Bosons with frustrated hopping on the diamond chain at filling 1/3

Each site of the infinite diamond chain (each hub A is linked to the next through two B sites, which share a rung) holds any number of bosons, n = b†b. An A site (1/3 of all) has 4 side bonds, and a B site has 2 side bonds and 1 rung bond.
H = Σ_side K_ij + Σ_rung K_ij + Σ u_i, with K_ij = b_i†b_j + h.c. and u = n(n − 1).
Bound e, the lowest energy per site at mean density ⟨n⟩ = 1/3.

Bounds and percentage ranges are rounded outwards (lower ends down, upper ends up). Gaps and other percentages come from the printed numbers.

Anderson's bound writes H as a sum of overlapping cluster Hamiltonians h, each at least its lowest level. A chemical potential handles the density: replacing u by v = u + 3.4n shifts e by 17/15. Each h conserves N = Σ n, so small N can be diagonalized (levels at or near the minimum are rounded down, to certified floors). For the tail of large N, h is bounded by a sum of one-site floors, since ±K_ij ≤ n_i + n_j.
A side bond, from A to B, has h = K₁₂ + ¼v₁ + (1/3)v₂. On |0, 2⟩, |1, 1⟩, |2, 0⟩ it is [44/15, √2, 0; √2, 119/60, √2; 0, √2, 2.2]. For N = 0…2 the lowest levels are 0, −0.0184, 0.229. For whole n the floor is 0.25n² − 0.4n ≥ 0.2n − 0.35 on A and (1/3)n² − 0.2n ≥ 0.2n − 1/15 on B, so h ≥ 0.2N − 5/12, which is at least −0.0167 from N = 2 on.
A rung bond has h = K₁₂ + (1/3)(v₁ + v₂). On |0, 2⟩, |1, 1⟩, |2, 0⟩ it is [44/15, √2, 0; √2, 34/15, √2; 0, √2, 44/15]. For N = 0…2 the lowest levels are 0, 0.133, 0.572. For whole n the floor is (1/3)n² − 0.2n ≥ 0 on each end, so h ≥ 0 for all N.
So e ≥ −17/15 + 4/3 × (−0.0184) + 1/3 × 0 ≥ −1.158.

For the star of bonds around an A site, let h be 0.94u + 2.78n at the centre, plus the mean of 1.68u + 3.74n + 3.68K over its 4 side neighbours. For N = 0…5 the lowest levels are 0, −0.201, −0.2026, −0.021, 0.339, 0.88. For whole n the floor is 0.94n² − 1.84n ≥ 0.9n − 1.8 on the centre and 0.42n² − 0.405n ≥ 0.9n − 0.93 on each of 4 tips, so h ≥ 0.9N − 5.52, which is at least −0.12 from N = 6 on.
For the star of bonds around a B site, let h be 0.11u + 0.66n at the centre, plus the mean of 0.03u + 0.115n + 0.16K over its 2 side neighbours, plus 0.05u + 0.48n + 0.5K for its rung neighbour. For N = 0…6 the lowest levels are 0, −0.0165, −0.0161, −0.001, 0.027, 0.068, 0.122. For whole n the floor is 0.11n² − 0.11n ≥ 0.0375n − 0.0375 on the centre, 0.015n² − 0.0375n ≥ 0.0375n − 0.09 on each of 2 tips and 0.05n² − 0.07n ≥ 0.0375n − 0.0575 on one tip, so h ≥ 0.0375N − 0.275, which is at least −0.0125 from N = 7 on.
The stars add up to H with u replaced by u + 3.01n, so e ≥ −301/300 + 1/3 × (−0.2026) + 2/3 × (−0.0165) ≥ −1.082.

Trial states bound e from above. The best Gutzwiller product of one-site states that was found has probabilities P(0), P(1), … ≈ 0.537, 0.387, 0.071, 0.005, <0.001, … with |⟨b⟩| = 0.72 on A, and 0.785, 0.203, 0.012, <0.001, … with |⟨b⟩| = 0.47 on B; its phases are optimized over a 3-site cell. From its unrounded amplitudes, on-site energy 0.075 and hopping −0.763 give e ≤ −0.688. Products of clusters of 2 sites, holding 1/4 of the side bonds and 1/2 of the rung bonds, give −0.692. Matrix-product states of bond dimension 2, 4, 8 and 12 give −0.705, −0.711, −0.711 and −0.711.

In the table, a cluster's bonds first have equal weights within a class, each with its share of its ends. Then each u, n and bond gets its own weight. The chemical potential is optimized for every entry. Sectors up to the listed N (lower for a row's smaller clusters) are certified one by one. A double star is a bond and every bond that touches it. A star's rim is the bonds among its tips. 'With all neighbours' adds every adjacent site, and all bonds among them. An asterisk means that the tail's floor is reached, so a higher N could do better. Gaps from the reweighted bounds to −0.711 are relative to T = 0.764, the size of the hopping energy in the matrix-product state.
clusters | sites | N ≤ | states in the largest sector | e ≥ (equal) | e ≥ (reweighted) | gap | seconds
bonds | 2, 2 | 24 | 25 | −1.155 | −1.125 | 54% | 0.4
pairs of adjacent bonds of one class + rung bonds | 3, 3, 2 | 5 | 21 | −1.120 | −1.112 | 52% | 0.5
triangles | 3 | 5 | 21 | −0.791 | −0.791 | 10% | 0.1
two triangles on one bond | 4 | 10 | 286 | −0.741 | −0.741 | 3.9% | 0.6
stars | 5, 4 | 9 | 715 | −1.092 | −1.082 | 49% | 3
stars with their rims | 5, 4 | 12 | 1820 | −0.778 | −0.741 | 3.9% | 11
double stars | 6, 4 | 10 | 3003 | −0.892* | −0.790* | 10% | 16
triangles with all neighbours | 6 | 10 | 3003 | −0.834* | −0.819* | 14% | 15
bonds with all neighbours | 6, 4 | 10 | 3003 | −0.833* | −0.790* | 10% | 15

At the optimum the 4-site cluster has N = 1 and 2 with weights 0.44 and 0.56. Thus −0.741 ≤ e ≤ −0.711, and the Gutzwiller bound is too high by 3.0% to 7.0% of T.

With the hopping scaled by s, using reweighted two triangles on one bond:
s | e ≥ | Gutzwiller e ≤ | its largest |⟨b⟩|
1/4 | −0.172 | −0.141 | 0.63
1/2 | −0.357 | −0.314 | 0.69
3/4 | −0.548 | −0.499 | 0.71
5/4 | −0.936 | −0.880 | 0.73
3/2 | −1.132 | −1.073 | 0.74
2 | −1.525 | −1.463 | 0.75
As e is concave in s, the true hopping energy at s = 1 is at least (−1.525 + 0.711)/1 = −0.814 and at most (−0.711 + 0.172)/0.75 < −0.718.